A correlation in the three-state Potts ferromagnet in a field on the honeycomb lattice

The infinite honeycomb lattice has sites A and B in each cell (x,y). The bonds are A–B, A–B(−1,0), A–B(0,−1) and their translates, where a bare letter means cell 0. Each site has a colour a, b or c. δᵢⱼ is 1 for equal colours, uᵢ is 1 for colour a, and both are otherwise 0. The Boltzmann weight has a factor (5/3)^δᵢⱼ for each bond and 2^uᵢ for each site. Bound ⟨δᵢⱼ⟩ on sites A and B, averaged over the lattice's symmetries, in any periodic Gibbs state.

Bounds are rounded outwards (lower ones down, upper ones up), and the gaps between them come from the printed numbers.

Averaging over lattice symmetries and exchanging b and c keeps a state Gibbs. In a Gibbs state any finite set of free sites has Boltzmann probabilities given its boundary (the Dobrushin–Lanford–Ruelle equations), but the boundary's distribution is unknown. So any quantity's average lies between its least and greatest conditional mean, and terms that average to zero by symmetry may be added to it first. The tables give these conditional means, with one boundary state for each distinct row of means, and in each ⟨X⟩ is the wanted average.

Let site 0 = A be free, with the boundary 1 = B, 2 = B(−1,0), 3 = B(0,−1). Take X = (δ₀₁ + δ₀₂ + δ₀₃)/3, Y = u₀ and V = (u₁ + u₂ + u₃)/3. By symmetry ⟨Y⟩ = ⟨V⟩.
boundary | odds a:b:c | X | Y | V | X + (3/2)(Y − V) | X + (17/35)(Y − V)
aaa | 250:27:27 | 125/152 | 125/152 | 1 | 0.556 | 979/1330
aab | 50:15:9 | 115/222 | 25/37 | 2/3 | 59/111 | 0.522
abb | 30:25:9 | 5/12 | 15/32 | 1/3 | 0.620 | 0.482
abc | 2:1:1 | 1/3 | 1/2 | 1/3 | 0.583 | 0.414
bbb | 54:125:27 | 125/206 | 27/103 | 0 | 1.000 | 0.734
bbc | 18:25:15 | 65/174 | 9/29 | 0 | 0.839 | 0.524
X + (3/2)(Y − V) is least at aab, so ⟨X⟩ ≥ 59/111. X + (17/35)(Y − V) is greatest at aaa, so ⟨X⟩ ≤ 979/1330.

Let sites 0 = B(−1,0) and 1 = A be free, with the boundary 2 = A(−1,0), 3 = A(−1,1), 4 = B, 5 = B(0,−1). Take X = δ₀₁, Y = (u₀ + u₁)/2, V = (u₂ + u₃ + u₄ + u₅)/4 and W = (δ₀₂ + δ₀₃ + δ₁₄ + δ₁₅)/4. By symmetry ⟨Y⟩ = ⟨V⟩ and ⟨X⟩ = ⟨W⟩.
boundary | X | Y | V | W | X + (5/7)(Y − V) − (3/8)(X − W) | X + (7/29)(Y − V) + (3/8)(X − W)
aaaa | 0.6933736 | 0.7918316 | 1 | 0.7918316 | 0.582 | 0.606204
aaab | 0.5939 | 0.6998 | 3/4 | 0.5996 | 0.560 | 0.580
aabb | 201/434 | 0.579 | 1/2 | 505/868 | 0.564 | 0.438
aabc | 325/674 | 201/337 | 1/2 | 0.508 | 0.561 | 0.496
abab | 67/124 | 37/62 | 1/2 | 53/124 | 0.567 | 0.606
abac | 325/616 | 185/308 | 1/2 | 65/154 | 0.5599 | 0.591
abbb | 415/868 | 0.468 | 1/4 | 0.443 | 0.621 | 0.544
abbc | 125/266 | 261/532 | 1/4 | 0.355 | 0.599 | 0.571
abcc | 125/284 | 271/568 | 1/4 | 0.425 | 0.597 | 0.501
bbbb | 0.506 | 0.340 | 0 | 0.506 | 0.749 | 0.588
bbbc | 0.4554 | 279/763 | 0 | 300/763 | 0.693 | 0.567
bbcc | 129/322 | 288/805 | 0 | 145/322 | 0.675 | 0.468
bcbc | 43/94 | 18/47 | 0 | 29/94 | 0.675 | 0.606
X + (5/7)(Y − V) − (3/8)(X − W) is least at abac, so ⟨X⟩ ≥ 0.5599. X + (7/29)(Y − V) + (3/8)(X − W) is greatest at aaaa, so ⟨X⟩ ≤ 0.6063.

Using every such identity gives a linear program for the boundary states' probabilities. Each row below adds one set of free sites, which replaces any that it contains. Gaps are relative to |⟨δᵢⱼ⟩ − 1/3|, the distance from random states, which is 0.240 at the last row's midpoint.
region added | unknowns | ⟨δᵢⱼ⟩ ≥ | ⟨δᵢⱼ⟩ ≤ | gap | time
each single site | 6 | 0.532 | 0.736 | 85% | 0.01 s
B(−1,0), A | 17 | 0.560 | 0.604 | 18% | <0.01 s
B(0,−1), A(1,−1), A | 70 | 0.568 | 0.582 | 5.8% | 0.04 s
A, B, A(1,0), A(0,1) | 76 | 0.569 | 0.582 | 5.4% | 0.06 s
B(0,−1), A(1,−1), A, B, A(1,0) | 281 | 0.5704 | 0.5771 | 2.8% | 2 s
B(0,−1), A(1,−1), B(1,−1), A, B, A(1,0) | 128 | 0.5704 | 0.5771 | 2.8% | 1 s

In row 3, the range is [0.440, 0.673] from one region and its own symmetries alone, [0.563, 0.600] with identities between single sites and [0.568, 0.582] with those between pairs. With the weight (5/3)^(δᵢⱼ) changed to w^(δᵢⱼ), row 3 gives [0.433, 0.435] at w = 6/5, [0.471, 0.475] at w = 4/3, [0.801, 0.810] at w = 5/2 and [0.948, 0.957] at w = 4.